Consistent marginals for the chain with the chiral three-spin term XXZ in a field

Each site n ∈ ℤ has a spin ½, with Pauli matrices Xₙ, Yₙ, Zₙ, and

H = Σₙ [XₙXₙ₊₁Zₙ₊₂ − 0.5 Zₙ].

Bound the ground-state energy per site, e, by requiring a cluster's density matrix to look translation invariant.

Gaps and percentages come from the printed, rounded numbers.

On sites 1, 2, 3, sharing each term equally among its copies gives

K = X₁X₂Z₃ − (1/6) (Z₁ + Z₂ + Z₃),

whose translates add up to H. The sectors of K begin at −(1 + 2√10)/6 ≈ −1.221 for even parity of the number of steps down from all spins up and −7/6 for odd. So e ≥ −1.221 (bounds are verified and rounded outwards). Averaged over translations, the true state has the same reduced density matrix (marginal) on sites 1, 2 and on 2, 3, and minimizing ⟨K⟩ under that condition raises the bound to −1.078. To see what matters, each row below requires one more operator to have the same mean on all its copies in the cluster. Each was picked for its gain and simplicity, from up to 13 tried at that step.

operator | copies' means in the previous optimal density matrix | e ≥ | part of the full gain so far
XₙXₙ₊₁ | −0.95, 0.00 | −1.086 | 94%
Zₙ | 0.41, 0.28, 0.41 | −1.078 | 100%

The multipliers of these conditions add terms that cancel between translates. Rounded, they give the certificate

K′ = X₁X₂Z₃ − 0.25 Z₂ − 0.25 Z₃ − 0.25 X₁X₂ + 0.25 X₂X₃.

On ↑↑↑, ↑↓↓, ↓↑↓, ↓↓↑ the matrix is [[−0.5, 0.25, 0, 0.75], [0.25, 0.5, −1.25, 0], [0, −1.25, 0, 0.25], [0.75, 0, 0.25, 0]]. The sectors of K′ begin at −(1 + √11)/4 ≈ −1.0792 for even parity and −(1 + √11)/4 ≈ −1.0792 for odd. So e ≥ −1.080. The last row's −1.078 uses the multipliers before rounding, in a separate certificate.

On sites 1…4, equal shares give −1, and equal marginals on 1, 2, 3 and on 2, 3, 4 give −0.867.

operator | copies' means in the previous optimal density matrix | e ≥ | part of the full gain so far
Zₙ | 0.67, 0.33, 0.67, 1.00 | −0.867 | 100%

Rounded, the multipliers of these conditions give

K″ = 0.5 X₁X₂Z₃ + 0.5 X₂X₃Z₄ − 0.5 Z₂.

The sectors of K″ begin at −√3/2 ≈ −0.86603 for even parity and −√3/2 ≈ −0.86603 for odd. So e ≥ −0.867.

Matrix-product states of bond dimension χ give e ≤ −0.769 (χ = 2), −0.7954 (χ = 4) and −0.7960 (χ = 8 to 32). The best product state found has −0.7071, so the correlation energy is about 0.0889. The table's three lower bounds impose no condition, equal means for the terms of H, and equal marginals. The gap from the third to −0.7960 is given relative to the correlation energy.

cluster | states | no condition | terms of H | marginals | gap | time
1, 2, 3 | 8 | −1.221 | −1.119 | −1.078 | 317% | 0.03 s
1…4 | 16 | −1 | −0.867 | −0.867 | 80% | 0.5 s
1…5 | 32 | −0.912 | −0.843 | −0.7999 | 4.4% | 0.03 s
1…6 | 64 | −0.888 | −0.823 | −0.7993 | 3.7% | 0.06 s
1…7 | 128 | −0.872 | −0.818 | −0.7978 | 2.0% | 0.5 s

Hence −0.7978 ≤ e ≤ −0.7960. The lower bound comes from the marginals on sites 1…7, by a separate certificate that is not printed. On sites 1…7, operators outside H close 92% of the gap left at −0.818.

uncertified mean | optimum on 3 spins | on 7 | trial state
XₙXₙ₊₁Zₙ₊₂ | −0.911 | −0.432 | −0.426
Zₙ | 0.333 | 0.731 | 0.741
XₙXₙ₊₁ | −0.244 | −0.413 | −0.416

The optimum has entropy under 0.01 bits on sites 1, 2, 3 but 0.92 on 1, 2, a drop that no translation-invariant state can have. On 1…7 the drop is 0.57 bits.

With coefficient g on O = Zₙ, equal marginals within sites 1…6 and freshly optimized trial states with χ ≤ 16 give:

g | e ≥ | e ≤ | product state | gap | ⟨O⟩ at the optimum | in the trial state
−0.25 | −0.642 | −0.624 | −0.538 | 21% | 0.500 | 0.621
−0.5 | −0.7993 | −0.7960 | −0.7071 | 3.7% | 0.720 | 0.741
−0.75 | −0.99174 | −0.99103 | −0.89106 | 0.71% | 0.810 | 0.814
−1 | −1.20130 | −1.20111 | −1.08866 | 0.17% | 0.862 | 0.863
−1.5 | −1.648625 | −1.648604 | −1.521452 | 0.017% | 0.920 | 0.920